Which operators carry a lower bound: 6 electrons in 5 orbitals of the molecule C=C=NOC

The molecule C₃H₅NO (SMILES C=C=NOC, with its heavy atoms numbered from the left). Bond lengths in Å: C2–N 1.22; N–O 1.36. We keep 6 electrons in 5 localized RHF/6-31G orbitals, and freeze the other 32. Filled in the mean field: 1 = σ(N–O), 2 = sp(N), 3 = π(C2–N). Empty: 4 = π*(C2–N), 5 = σ*(N–O).

Let a_p and b_p remove an up and a down electron from orbital p, and E_pq = a_p†a_q + b_p†b_q. Then H = Σ h_pq E_pq + ½ Σ (pq|rs) (E_pq E_rs − δ_qr E_ps) is defined by these rounded integrals, with h_pq = h_qp and (pq|rs) = (qp|rs) = (rs|pq). Any others are set to zero. That can drop small repulsion integrals, apart from their mean field, which we add to h. With that and the rounding, this H is only a model of the active space. Energies are in millihartree.
h11 = −3525, h22 = −3216, h33 = −2807, h44 = −2312, h55 = −2618, h12 = −198, h15 = −414, h25 = −64, h34 = 557
(11|11) = 763, (11|22) = 485, (11|33) = 425, (11|44) = 414, (11|55) = 726, (22|22) = 747, (22|33) = 497, (22|44) = 476, (22|55) = 523, (33|33) = 520, (33|44) = 513, (33|55) = 444, (44|44) = 539, (44|55) = 435, (55|55) = 740
(12|12) = 25, (13|13) = 18, (14|14) = 16, (15|15) = 208, (23|23) = 40, (24|24) = 38, (25|25) = 35, (34|34) = 155, (35|35) = 17, (45|45) = 20
(11|12) = 33, (11|15) = −27, (11|25) = 42, (11|34) = −125, (22|12) = 27, (22|15) = 137, (22|25) = 6, (22|34) = −154, (33|12) = 5, (33|15) = 106, (33|25) = −3, (33|34) = −51, (44|12) = 6, (44|15) = 95, (44|25) = 2, (44|34) = −10, (55|12) = 27, (55|15) = −12, (55|25) = 33, (55|34) = −136
(12|15) = 11, (12|25) = 27, (12|34) = −19, (13|14) = −15, (13|23) = 11, (13|24) = −13, (13|35) = 17, (13|45) = −17, (14|23) = −12, (14|24) = 13, (14|35) = −15, (14|45) = 16, (15|25) = −3, (15|34) = −51, (23|24) = −36, (23|35) = 10, (23|45) = −12, (24|35) = −11, (24|45) = 14, (25|34) = −13, (35|45) = −17

E₀ is the lowest energy of this finite-basis H for 6 electrons with total spin 0. ⟨H⟩ is linear in the moments γ_pq = ⟨E_pq⟩ and Γ(pq|rs) = ⟨E_pq E_rs⟩ − δ_qr γ_ps, the spin-free one- and two-electron reduced density matrices (RDMs). As H is real, we can take the state to be real, with γ_pq = γ_qp and Γ(pq|rs) = Γ(rs|pq) = Γ(qp|sr). Minimizing ⟨H⟩ over all values of the moments that meet a chosen set of necessary conditions is a semidefinite program, and gives a lower bound (the variational 2-RDM method, or bootstrap).

Our operators are the excitations E_pq, the triplet excitations M_pq = √6 b_p†a_q, the singlet pairs S_pq = b_q a_p + b_p a_q, the triplet pairs T_pq = √6 a_q a_p, the hole pairs S† and T†, and c_p = √2 a_p and c†. The square roots only clear fractions. Averaging a state over all directions of its spin leaves γ and Γ unchanged, so we always do so, for trial states too. Then γ and Γ determine the averages of our operators' products. Normal ordering gives
⟨E_pq†E_rs⟩ = δ_pr γ_qs + Γ(qp|rs)
⟨M_pq†M_rs⟩ = 3δ_pr γ_qs − Γ(qp|rs) − 2Γ(qs|rp)
⟨S_pq†S_rs⟩ = Γ(pr|qs) + Γ(ps|qr)
⟨T_pq†T_rs⟩ = Γ(pr|qs) − Γ(ps|qr)
For holes, add 2δ_pq w_rs + 2δ_rs w_pq − δ_ps w_rq − δ_rq w_ps to each Γ(pq|rs), where w = δ − γ.

The N-representability conditions that we impose are:
- Sum rules, two for the number of electrons and one for the total spin: R = Σ γ_pp − 6, R_pq = Σ_r Γ(pq|rr) − 5γ_pq and V_pq = Σ_r Γ(pr|rq) + γ_pq are zero.
- Box bounds: 0 ≤ γ_pp ≤ 2, 0 ≤ Γ(pp|qq) ≤ 4, and any other γ is within ±1 and Γ within ±2.
- ⟨A†A⟩ ≥ 0 for each single operator A above.
- The square O†O has ⟨O†O⟩ ≥ 0 for every real combination O of the operators in a chosen basis, so that their moment matrix ⟨A†B⟩ is positive semidefinite. It has a block for each type of operator, and the constant 1 counts as type E. Complete blocks give the P (S, T), Q (S†, T†) and G (E, M) conditions.

This H is small enough to diagonalize, so we do that first. To make a trial state, we take the main kets of the exact lowest state, and optimize and round their amplitudes. This trial state, which we don't normalize, gives an upper bound. In its kets, pq creates the singlet pair a_p†b_q† + a_q†b_p†, and pp creates a_p†b_p†.
ψ = 100|11 22 33⟩ − 17|11 22 44⟩ − 10|22 33 55⟩ − 3|11 33 44⟩ − 2|11 33 55⟩ − 2|13 22 45⟩ + 2|22 44 55⟩ − |11 23 45⟩ − |12 33 55⟩ + |15 22 34⟩
Its energy is U ≈ −11656.844, and its correlation energy, counted from its first ket, is 53. The orbitals hold 1.98, 2.00, 1.94, 0.06 and 0.02 electrons. By the gap we mean U minus the lower bound, and by a gain or loss a rise or fall of the lower bound. We also use E₀ to judge our progress and decide when to stop.

We start with all 111 operators in the basis. The bound is then −11659.785, and the gap is 2.941. Adding the T1 and T2 conditions as well, ⟨O†O + OO†⟩ ≥ 0 for every cubic O, would leave 0.792. The question is which of our operators the bound needs, if we let the gap grow to a limit of about 19.5. Choices are made before rounding, and ties or very near ties are broken arbitrarily. Gains, losses and computed bounds follow from the rounded gaps, so a very small gain or loss shows as zero. Moments, matrix entries, weights and other diagnostics are each rounded from unrounded values, so they can disagree in the last digits, or show as zero when small. Numbers are computed in floating point unless they are called proved. Proved bounds are rounded outwards, and the windows between them come from the printed numbers, as do percentages. By the minimizer we mean the optimal moments, taken near their analytic centre if they aren't unique.

Leaving aside the smallest blocks:
block | operators | gap without it | gap with no other block
E | 26 | 45.8 | 51.1
M | 25 | 6.17 | 69.6
S | 15 | 3.66 | 1342
S† | 15 | 7.33 | 948
T | 10 | 2.941 | 6166
T† | 10 | 3.29 | 5979

The dual solution is a certificate: it writes ⟨H⟩ as the bound plus nonnegative terms, such as weighted squares. A term's slack is its value in ψ, so the slacks add up to the gap and show where the bound, or ψ, falls short. In a tight certificate, an operator's square can therefore have a large weight only if the operator nearly annihilates ψ. A certificate's split into squares isn't unique, so squares that we quote in different places can come from different splits.

These are some of the certificate's main squares:
weight | operator | slack
537 | E15 − 0.21 E11 − 0.19 E55 + 0.46 + … | 0.18
214 | E34 + 0.29 E44 + 0.26 E33 − 0.26 E55 + … | 0.40
99 | M15 + 0.4 M55 + 0.37 M11 + 0.23 M44 + … | 0.11
64 | E11 + 0.94 E55 + 0.56 E21 − 1.19 + … | 0.22
52 | M34 − 0.32 M25 − 0.19 M44 − 0.17 M43 + … | 0.06
28 | S55 + 0.4 S44 + 0.26 S15 − 0.2 S34 + … | 0.07
The sum E11 + E55 counts the electrons in σ(N–O) and σ*(N–O) together, and that number fluctuates much less than its parts: its variance is 0.0021 in ψ, against 0.042 for E11 alone.
The sum E33 + E44 counts the electrons in π(C2–N) and π*(C2–N) together, and that number fluctuates much less than its parts: its variance is 0.0034 in ψ, against 0.12 for E44 alone.
The sum M44 + M55 is √6 times the spin-lowering operator of π*(C2–N) and σ*(N–O) together, whose spins largely cancel: its square averages to 0.0023 in ψ, against 0.0092 for M55 alone.

Losses from leaving out sum rules instead: the R_pp → 0.000; the other R_pq → 0.000; the spin rules → 0.10; all but R → 0.12.

We first remove the whole of blocks T, c and c†, which leaves a gap of 2.941. We then try removing each operator in turn, and drop E22, M13, M14, M22, M23, M24, M31, M32, M35, M41, M42, M45, M53, M54, S12, S13, S14, S15, S23, S24, S25, S35, S45, S35†, T13†, T14†, T23†, T24†, T35† and T45†, which add little. That leaves a gap of 3.02. From here we remove one operator at a time. Removing an operator is like adding an infinite ε to its diagonal entry in the moment matrix. As ε grows, the bound falls at the rate Z, the operator's diagonal entry in the certificate's Gram matrix. But Z shrinks as other operators take over, at first over the range r = −Z/(dZ/dε). So Zr is a rough guide to the loss. It is usually too low, and far too low if the others can't take over fully. One extra solve gives Z and r for every operator, from the interior-point solver's Hessian on the central path at a barrier weight of gap/200. The first time, we try every removal by solving again. After that we try the four with the least Zr, five at random, and those that lost least when last tried. We take the one that loses least, and the tables show it with a random sample of the others that we tried.

Next we remove these, with the gap after each: E41 → 3.04; E35 → 3.05; E53 → 3.07; E42 → 3.09; M33 → 3.14.

With 56 operators left, the gap is 3.14. We try 13 removals, and show 6.
operator | Z | r | Zr | loss
E12 | 5.4 | 0.013 | 0.070 | 0.12
E21 | 23 | 0.0036 | 0.083 | 0.10
M25 | 8.3 | 0.0058 | 0.048 | 0.54
S44 | 9.4 | 0.0055 | 0.052 | 0.66
S14† | 4.0 | 0.020 | 0.080 | 0.12
T12† | 5.6 | 0.0090 | 0.050 | 0.08
We remove T12†, which puts a triplet pair into σ(N–O) and sp(N).
The new minimizer has Γ(13|24) = −0.004 (0.000 in ψ; coefficient −26 in ⟨H⟩, counting every term with this moment) and Γ(14|23) = 0.004 (0.000 in ψ; coefficient −24 in ⟨H⟩). For A = T34† and B = T12†,
⟨A†A⟩ = 6 − 3γ33 − 3γ44 + Γ(33|44) − Γ(34|43) = 0.002
⟨A†B⟩ = Γ(13|24) − Γ(14|23) = −0.0087, ⟨B†B⟩ = 6 − 3γ11 − 3γ22 + Γ(11|22) − Γ(12|21) = 0.005
So O = A + 0.8B has ⟨O†O⟩ = −0.0087, against 0.0029 in ψ.

Next we remove these, with the gap after each: E21 → 3.30; E12 → 3.34; M52 → 3.49; S22 → 3.77.

With 51 operators left, the gap is 3.77. We try 10 removals, and show 7.
operator | Z | r | Zr | loss
E25 | 18 | 0.0059 | 0.11 | 2.51
E33 | 31 | 0.024 | 0.74 | 0.93
E54 | 12 | 0.030 | 0.36 | 0.68
S34 | 4.5 | 0.011 | 0.050 | 1.54
S24† | 31 | 0.0069 | 0.21 | 0.36
S55† | 1.3 | 0.52 | 0.68 | 4.70
T25† | 9.3 | 0.022 | 0.20 | 0.30
We remove T25†, which puts a triplet pair into sp(N) and σ*(N–O).
The new minimizer has Γ(24|53) = −0.006 (−0.001 in ψ; coefficient −22 in ⟨H⟩) and Γ(23|54) = 0.006 (0.001 in ψ; coefficient −24 in ⟨H⟩). For A = T34† and B = T25†,
⟨A†A⟩ = 6 − 3γ33 − 3γ44 + Γ(33|44) − Γ(34|43) = 0
⟨A†B⟩ = Γ(23|54) − Γ(24|53) = 0.012, ⟨B†B⟩ = 6 − 3γ22 − 3γ55 + Γ(22|55) − Γ(25|52) = 0.005
So O = A − 0.8B has ⟨O†O⟩ = −0.016, against 0.0038 in ψ.

Next we remove these, with the gap after each: T15† → 4.15; T34† → 4.15.

With 48 operators left, the gap is 4.15. We try 9 removals, and show 7.
operator | Z | r | Zr | loss
E24 | 13 | 0.017 | 0.22 | 1.94
E31 | 5.4 | 0.025 | 0.14 | 0.23
S34 | 4.6 | 0.0091 | 0.042 | 1.36
S44 | 3.0 | 0.010 | 0.030 | 0.24
S11† | 74 | 0.0064 | 0.47 | 4.21
S24† | 29 | 0.0080 | 0.23 | 0.30
S33† | 62 | 0.018 | 1.1 | 110.5
We remove E31, which moves an electron from σ(N–O) to π(C2–N).
The new minimizer has Γ(13|45) = 0.035 (0.025 in ψ; coefficient −34 in ⟨H⟩) and Γ(13|13) = 0.013 (0.000 in ψ; coefficient 18 in ⟨H⟩). For A = E45, B = E13, C = E31 and D = E54,
⟨A†A⟩ = γ55 + Γ(45|54) = 0.022
⟨A†B⟩ = Γ(13|54) = 0.001, ⟨B†B⟩ = γ33 + Γ(13|31) = 0.027
⟨A†C⟩ = Γ(13|45) = 0.035, ⟨B†C⟩ = Γ(13|13) = 0.013, ⟨C†C⟩ = γ11 + Γ(13|31) = 0.059
⟨A†D⟩ = Γ(45|45) = 0.012, ⟨B†D⟩ = Γ(13|45) = 0.035, ⟨C†D⟩ = Γ(13|54) = 0.001, ⟨D†D⟩ = γ44 + Γ(45|54) = 0.058
So O = A + 0.9B − 0.7C − 0.6D has ⟨O†O⟩ = −0.021, against 0.033 in ψ.

Next we remove these, with the gap after each: S33 → 4.76; S44 → 4.99; S11 → 5.17.

With 44 operators left, the gap is 5.17. We try 11 removals, and show 8.
operator | Z | r | Zr | loss
M34 | 37 | 0.028 | 1.0 | 1.11
S11† | 74 | 0.0085 | 0.63 | 129.9
S13† | 49 | 0.016 | 0.78 | 1.76
S14† | 6.0 | 0.024 | 0.14 | 0.67
S15† | 25 | 0.0029 | 0.073 | 128.0
S24† | 34 | 0.013 | 0.44 | 0.65
S25† | 12 | 0.015 | 0.18 | 84.3
S55† | 1.5 | 0.77 | 1.2 | 39.9
We remove S24†, which puts a singlet pair into sp(N) and π*(C2–N). That makes the constant matter more: its loss rises from 1.02 to 3.30.
The new minimizer has Γ(12|34) = 0.015 (0.000 in ψ; coefficient −38 in ⟨H⟩). For A = S13†, B = S24† and C = S45†,
⟨A†A⟩ = 2 − γ11 − γ33 + Γ(11|33) + Γ(13|31) = 0.009
⟨A†B⟩ = Γ(12|34) + Γ(14|32) = 0.0074, ⟨B†B⟩ = 2 − γ22 − γ44 + Γ(22|44) + Γ(24|42) = 0.003
⟨A†C⟩ = Γ(14|35) + Γ(15|34) = 0.129, ⟨B†C⟩ = −γ25 + Γ(24|45) + Γ(25|44) = −0.022, ⟨C†C⟩ = 2 − γ44 − γ55 + Γ(44|55) + Γ(45|54) = 1.92
So O = A − 0.8B − 0.1C has ⟨O†O⟩ = −0.011, against 0.0060 in ψ.

With 43 operators left, the gap is 5.82. We try 18 removals, and show 8.
operator | Z | r | Zr | loss
E34 | 156 | 0.026 | 4.1 | 23.35
E52 | 0.22 | 2.0 | 0.44 | 0.72
E54 | 19 | 0.080 | 1.5 | 29.3
M11 | 53 | 0.012 | 0.64 | 1.46
M12 | 12 | 0.082 | 1.0 | 1.48
S14† | 3.0 | 0.028 | 0.084 | 0.31
S15† | 34 | 0.0044 | 0.15 | 128.4
S45† | 0.55 | 1.5 | 0.83 | 1.33
We remove S14†, which puts a singlet pair into σ(N–O) and π*(C2–N).
The new minimizer has Γ(12|43) = 0.04 (0.00 in ψ; coefficient −38 in ⟨H⟩). For A = S23† and B = S14†,
⟨A†A⟩ = 2 − γ22 − γ33 + Γ(22|33) + Γ(23|32) = 0.001
⟨A†B⟩ = Γ(12|43) + Γ(13|42) = 0.028, ⟨B†B⟩ = 2 − γ11 − γ44 + Γ(11|44) + Γ(14|41) = 0.018
So O = A − 0.8B has ⟨O†O⟩ = −0.032, against 0.013 in ψ.

With 42 operators left, the gap is 6.13. We try 16 removals, and show 8.
operator | Z | r | Zr | loss
1 | 649 | 0.0016 | 1.0 | 3.14
E13 | 55 | 0.050 | 2.8 | 60.8
E32 | 3.9 | 0.041 | 0.16 | 4.27
E34 | 150 | 0.027 | 4.1 | 25.3
E52 | 0.20 | 2.1 | 0.42 | 0.64
M34 | 50 | 0.053 | 2.7 | 42.8
S34 | 16 | 0.035 | 0.56 | 2.41
S45† | 0.60 | 1.6 | 1.0 | 1.52
We remove E52, which moves an electron from sp(N) to σ*(N–O).
The new minimizer has Γ(25|34) = 0.09 (0.02 in ψ; coefficient −26 in ⟨H⟩). For A = E25, B = E34, C = E43 and D = E52,
⟨A†A⟩ = γ55 + Γ(25|52) = 0.0084
⟨A†B⟩ = Γ(25|43) = −0.0116, ⟨B†B⟩ = γ44 + Γ(34|43) = 0.0605
⟨A†C⟩ = Γ(25|34) = 0.087, ⟨B†C⟩ = Γ(34|34) = −0.315, ⟨C†C⟩ = γ33 + Γ(34|43) = 1.93
⟨A†D⟩ = Γ(25|25) = −0.079, ⟨B†D⟩ = Γ(25|34) = 0.087, ⟨C†D⟩ = Γ(25|43) = −0.01, ⟨D†D⟩ = γ22 + Γ(25|52) = 1.97
So O = A − 0.7B − 0.16C + 0.07D has ⟨O†O⟩ = −0.0044, against 0.0065 in ψ.

With 41 operators left, the gap is 6.77. We try 17 removals, and show 6.
operator | Z | r | Zr | loss
E23 | 72 | 0.046 | 3.3 | 54.6
M25 | 15 | 0.040 | 0.60 | 1.13
M51 | 1.0 | 0.91 | 0.91 | 1.92
S13† | 38 | 0.014 | 0.53 | 1.75
S15† | 29 | 0.0059 | 0.17 | 128.3
S25† | 16 | 0.023 | 0.37 | 84.4
We remove M25, which moves an electron from σ*(N–O) to sp(N) and flips its spin.
The new minimizer has Γ(24|45) = −0.020 (0.000 in ψ; coefficient 28 in ⟨H⟩), Γ(25|44) = −0.024 (0.000 in ψ; coefficient 4 in ⟨H⟩), γ44 = 0.069, γ55 = 0.031, Γ(22|55) = 0.050, Γ(25|52) = −0.019 and Γ(44|44) = 0.062. For O = M25 − 0.9 M44,
⟨O†O⟩ = [3γ55 − 2Γ(22|55) − Γ(25|52)] + 0.81[3γ44 − 3Γ(44|44)] + 1.8[2Γ(24|45) + Γ(25|44)] = 0.012 + 0.017 − 0.115 = −0.086, against 0.011 in ψ.

With 40 operators left, the gap is 7.90. We try 12 removals, and show 8.
operator | Z | r | Zr | loss
E13 | 66 | 0.033 | 2.2 | 61.1
E32 | 4.5 | 0.044 | 0.20 | 4.32
E33 | 46 | 0.034 | 1.6 | 86.3
M11 | 52 | 0.016 | 0.83 | 1.73
M15 | 78 | 0.020 | 1.6 | 1.36
S13† | 37 | 0.015 | 0.56 | 1.87
S34† | 51 | 0.012 | 0.61 | 217.6
S44† | 3.1 | 1.9 | 5.9 | 163.1
We remove M15, which moves an electron from σ*(N–O) to σ(N–O) and flips its spin. That makes E11 matter more: its loss rises from 4.17 to 8.70.
The new minimizer has Γ(14|35) = 0.10 (0.02 in ψ; coefficient −30 in ⟨H⟩). For A = M15, B = M34, C = M43 and D = M51,
⟨A†A⟩ = 3γ55 − 2Γ(11|55) − Γ(15|51) = 0.077
⟨A†B⟩ = −2Γ(13|45) − Γ(15|43) = −0.050, ⟨B†B⟩ = 3γ44 − 2Γ(33|44) − Γ(34|43) = 0.178
⟨A†C⟩ = −2Γ(14|35) − Γ(15|34) = −0.30, ⟨B†C⟩ = −3Γ(34|34) = 0.96, ⟨C†C⟩ = 3γ33 − 2Γ(33|44) − Γ(34|43) = 5.78
⟨A†D⟩ = −3Γ(15|15) = 0.69, ⟨B†D⟩ = −2Γ(14|35) − Γ(15|34) = −0.30, ⟨C†D⟩ = −2Γ(13|45) − Γ(15|43) = −0.05, ⟨D†D⟩ = 3γ11 − 2Γ(11|55) − Γ(15|51) = 5.90
So O = A − 0.7B + 0.2C − 0.15D has ⟨O†O⟩ = −0.058, against 0.030 in ψ.

With 39 operators left, the gap is 9.26. We try 15 removals, and show 7.
operator | Z | r | Zr | loss
M11 | 95 | 0.027 | 2.6 | 2.52
M12 | 18 | 0.19 | 3.4 | 34.5
M43 | 1.5 | 1.5 | 2.3 | 3.71
M51 | 0.11 | 4.0 | 0.44 | 0.79
S11† | 204 | 0.060 | 12 | 152.1
S25† | 16 | 0.035 | 0.56 | 129.2
S55† | 4.1 | 2.7 | 11 | 118.1
We remove M51, which moves an electron from σ(N–O) to σ*(N–O) and flips its spin.
The new minimizer has Γ(33|44) = 0.027 (0.007 in ψ) and Γ(14|35) = 0.14 (0.02 in ψ; coefficient −30 in ⟨H⟩). For A = M34, B = M43 and C = M51,
⟨A†A⟩ = 3γ44 − 2Γ(33|44) − Γ(34|43) = 0.170
⟨A†B⟩ = −3Γ(34|34) = 0.959, ⟨B†B⟩ = 3γ33 − 2Γ(33|44) − Γ(34|43) = 5.78
⟨A†C⟩ = −2Γ(14|35) − Γ(15|34) = −0.37, ⟨B†C⟩ = −2Γ(13|45) − Γ(15|43) = −0.04, ⟨C†C⟩ = 3γ11 − 2Γ(11|55) − Γ(15|51) = 5.90
So O = A − 0.17B + 0.06C has ⟨O†O⟩ = −0.011, against 0.011 in ψ.

Next we remove M11, which leaves a gap of 12.29.

With 37 operators left, the gap is 12.29. We try 13 removals, and show 6.
operator | Z | r | Zr | loss
E32 | 1.7 | 0.049 | 0.083 | 3.98
M55 | 26 | 0.039 | 1.0 | 1.74
S13† | 131 | 0.066 | 8.6 | 60.7
S15† | 35 | 0.017 | 0.60 | 240.9
S25† | 21 | 0.023 | 0.48 | 168.3
S34† | 43 | 0.0092 | 0.40 | 218.1
We remove M55, which flips the spin in σ*(N–O).
The new minimizer has Γ(44|55) = 0.058 (0.00 in ψ), γ44 = 0.071, γ55 = 0.036, Γ(44|44) = 0.062, Γ(45|54) = −0.006 and Γ(55|55) = 0.029. For O = M55 + 0.9 M44,
⟨O†O⟩ = [3γ55 − 3Γ(55|55)] + 0.81[3γ44 − 3Γ(44|44)] − 1.8[Γ(44|55) + 2Γ(45|54)] = 0.021 + 0.022 − 0.083 = −0.040, against 0.0022 in ψ.

Next we remove these, with the gap after each: S34 → 15.88; S55 → 15.88.

With 34 operators left, the gap is 15.88. We try 10 removals, and show 7.
operator | Z | r | Zr | loss
E14 | 52 | 0.038 | 2.0 | 69.4
E32 | 6.0 | 0.057 | 0.34 | 4.34
E54 | 12 | 0.41 | 4.9 | 114.4
M21 | 17 | 0.064 | 1.1 | 38.7
M43 | 1.7 | 1.8 | 3.1 | 3.50
M44 | 16 | 0.18 | 2.9 | 3.70
S25† | 44 | 0.054 | 2.4 | 178.0
We remove M43, which moves an electron from π(C2–N) to π*(C2–N) and flips its spin. That makes the constant matter more: its loss rises from 14.7 to 20.2.
The new minimizer has Γ(12|43) = 0.14 (0.00 in ψ; coefficient −38 in ⟨H⟩) and Γ(33|44) = 0.030 (0.007 in ψ). For A = M34, B = M12 and C = M43,
⟨A†A⟩ = 3γ44 − 2Γ(33|44) − Γ(34|43) = 0.16
⟨A†B⟩ = −Γ(12|43) − 2Γ(13|42) = −0.11, ⟨B†B⟩ = 3γ22 − 2Γ(11|22) − Γ(12|21) = 0.10
⟨A†C⟩ = −3Γ(34|34) = 1.04, ⟨B†C⟩ = −Γ(12|34) − 2Γ(14|32) = 0.01, ⟨C†C⟩ = 3γ33 − 2Γ(33|44) − Γ(34|43) = 5.74
So O = A + 0.6B − 0.2C has ⟨O†O⟩ = −0.12, against 0.033 in ψ.

Every removal that we try now would take the gap past our limit, so we stop. A check of all the removals shows that the cheapest, of M44, would raise it to 22.48. We end with these 33 operators, for which the bound is −11676.22 and the gap is 19.38:
Block E: all but E12, E21, E22, E31, E35, E41, E42, E52 and E53
Block M: M12, M21, M34, M44
Block S†: all but S14†, S24† and S35†

Losses don't add. Two operators that can stand in for each other lose more together than the sum, and two that need each other lose less. We try a random 40 of the 362 pairs that share an orbital or a block. These are the three that lose most relative to the sum, the two that lose least, and three more at random:
A | B | without A | without B | without both
E23 | S23† | 136.7 | 47.8 | 354
E24 | S23† | 142.7 | 47.8 | 278.6
E25 | S22† | 241.6 | 337 | 636
E43 | E51 | 33.2 | 15.9 | 172.7
M44 | S45† | 3.10 | 107.1 | 107.9
S13† | S34† | 62.8 | 283 | 344
S13† | S45† | 62.8 | 107.1 | 107.7
S34† | S55† | 283 | 186.2 | 404

The sum-of-squares certificate for the conditions that we chose, rounded to rational numbers and verified in exact arithmetic, proves E₀ ≥ −11676.23. These are some of its main squares:
weight | operator | slack
241 | E15 − 0.56 E55 − 0.55 E11 + 1.22 + … | 1.5
240 | S11† + 0.22 S12† + 0.19 S22† + 0.14 S55† + … | 1.4
150 | E34 + 0.67 E44 + 0.6 E33 − 1.12 + … | 0.6
136 | S13† − 0.09 S45† | 0.6
120 | S33† + 0.19 S44† + 0.11 S22† + 0.07 S15† + … | 0.6
58 | E11 + 0.9 E55 + 0.61 E25 − 2.14 + … | 0.2
The sum E11 + E55 counts the electrons in σ(N–O) and σ*(N–O) together, and that number fluctuates much less than its parts: its variance is 0.0021 in ψ, against 0.045 for E55 alone.

With the trial state, we have proved −11676.23 ≤ E₀ ≤ −11656.84, a window of 19.39, or 37% of ψ's correlation energy. Our earlier diagonalization gave E₀ ≈ −11657.62, so the lower bound is off by 18.61 and the upper by 0.78.